A donor in a parabolic dot

The confinement has ω_x = 1, ω_y = 1 and ω_z = 0.5. In effective atomic units and without spin, H = ½p² + ½x² + ½y² + 0.125z² − 1/r. Enclose E, the lowest level with L_z = m = 2 and even parity under z → −z, in the 3D continuum.

Bounds, including intermediate ones, are rounded outwards (lower ones down, upper ones up). Gaps and percentages come from the printed numbers.

Expanded, H = H₀ − 1/r with H₀ = ½p² + ½ρ² + 0.125z², where ρ² = x² + y². Its transverse frequency is 1. Its spectrum in the sector starts at E₀ = 3·1 + 0.5·0.5 = 3.25.

Dropping the harmonic terms leaves the Coulomb level n = 3, so E ≥ −1/18. The tangent ½ρ² ≥ 1.9228 − 1.84875/ρ² turns |m| = 2 into 0.55 and n into 1.55, so dropping the well in z, E ≥ 1.7146. Giving 0.085p² to the attraction puts its level n = 3 at −(1/18)/0.17. Then H₀ − 0.085p² starts at 3.25·√0.83 ≥ 2.9608. Together, E ≥ 2.6340. From above, the trial function r² e^(−λr) with nℓ = 3d has ⟨H⟩ = 0.5λ² − (1/3)λ + 6.25/λ², and λ = 2 gives E ≤ 2.8959.

To prove E ≥ ε, show that H − ε has no negative eigenvalue. For a share t of the kinetic energy, write H − ε = [t(p² + λ²)/2 − 1/r] + W. The bracket is diagonal in the Sturmians, which are Coulomb functions with the common exponent λ and ⟨1/r⟩ = 1. Its entries are tλn − 1, with n = radial nodes + ℓ + 1, so only the first few are negative. If W ≥ 0, then W ≥ WP(PWP)⁻¹PW for any projector P (Aronszajn), and with P on a few Sturmians that leaves a finite matrix. For one function φ, with w = ⟨s, Wφ⟩ on each Sturmian s, the determinant changes sign, so that one negative eigenvalue is lifted, if ⟨φ, Wφ⟩ + Σw²/(tλn − 1) < 0. Sturmians left out of a table have w = 0.

Take t = 0.1441, λ = 2.2 and ε = 2.658. Then H₀ − 0.07205p² starts at 3.25·√0.8559 ≥ 3.00673. That is at least ε + tλ²/2 = 3.006722, so W ≥ 0. For the single Sturmian φ with nℓ = 3d,
  Wφ = [5.64894/r − 5.078 + ½ρ² + 0.125z²]φ.
The table has each operator's element between s and φ at λ = 1. By scaling, w is their sum with the weights −5.078/2.2 ≈ −2.30818, 0.5/2.2³ ≈ 0.0469572 and 0.125/2.2³ ≈ 0.0117393, plus 5.64894 for s = φ.
s (nℓ) | overlap | ρ² | z² | w | tλn − 1 | w²/(tλn − 1)
3d | 3 | 36 | 6 | 0.4853 | −0.04894 | −4.812
4d | −√6/2 | −18√6 | −3√6 | 0.6703 | 0.26808 | 1.676
5d | 0 | 36√21/7 | 6√21/7 | 1.153 | 0.5851 | 2.272
5g | 0 | −30√7/7 | 30√7/7 | −0.3993 | 0.5851 | 0.2725
6d | 0 | −9√14/7 | −3√14/14 | −0.2353 | 0.90212 | 0.06137
6g | 0 | 3√70/7 | −3√70/7 | 0.1263 | 0.90212 | 0.01768
The last column and ⟨φ, Wφ⟩ = 0.4853 add up to −0.027 < 0. That lifts the bracket's only negative entry, so E ≥ 2.658.

Now P takes all Sturmians with n ≤ N. The upper bound is Rayleigh–Ritz's in the same shells, with its own λ, and both are checked in interval arithmetic.
N | functions | λ | t | lower | upper | gap/binding | seconds, given λ
3 | 1 | 2.2 | 0.1441 | 2.658 | 2.90 | 0.41 | 0.01
4 | 2 | 2.9 | 0.1004 | 2.6603 | 2.752 | 0.16 | 0.01
5 | 4 | 2.4 | 0.1287 | 2.6630 | 2.691 | 0.048 | 0.01
7 | 9 | 2.4 | 0.1284 | 2.66439 | 2.6675 | 0.0053 | 0.01
9 | 16 | 3 | 0.09492 | 2.664769 | 2.66516 | 6.7e-4 | 0.02
12 | 30 | 4 | 0.06063 | 2.664810 | 2.6648381 | 4.8e-5 | 0.02
16 | 56 | 4 | 0.06063 | 2.66483389 | 2.66483410 | 3.6e-7 | 0.03
The binding energy obeys 0.58516590 ≤ E₀ − E ≤ 0.58516611, and relative gaps use its lower end. The earlier lower bounds fall short of the best upper one by 465% (free atom), 162% (tangent), 5.3% (shared kinetic energy) and 1.2% (one-function projection).

Keeping only the lowest angular momenta, at N = 12 and the same λ, with t searched afresh:
max ℓ | its weight in ψ at N = 16 (uncertified) | lower | upper
2 | 0.96921 | 2.6618 | 2.707
4 | 0.02969 | 2.66475 | 2.6677
6 | 0.00106 | 2.664799 | 2.66499
8 | 3.7e-5 | 2.664808 | 2.664845

The best Ritz function's moments (uncertified), with the first trial's in brackets, are ⟨1/r⟩ ≈ 0.604 (0.667), ⟨ρ²⟩ ≈ 2.77 (3.00) and ⟨z²⟩ ≈ 0.800 (0.500).

Varying a factor on the confining frequencies:
factor | E₀ | binding at least | at most
0.3 | 0.975 | 0.32932 | 0.32934
0.7 | 2.275 | 0.49270 | 0.49272
1 | 3.25 | 0.58516 | 0.58517
1.4 | 4.55 | 0.68891 | 0.68895

The sector's lowest level of H + gρ² is concave in g, and its slope is the mean ⟨ρ²⟩. So the chords between lower bounds at ±g and E ≤ 2.66483410 enclose that mean.
g | lower at g | lower at −g | mean ≥ | ≤
0.1 | 2.92958702 | 2.37362635 | 2.64 | 2.92
0.01 | 2.69237381 | 2.63703266 | 2.753 | 2.781
0.002 | 2.67036253 | 2.65929480 | 2.7642 | 2.7697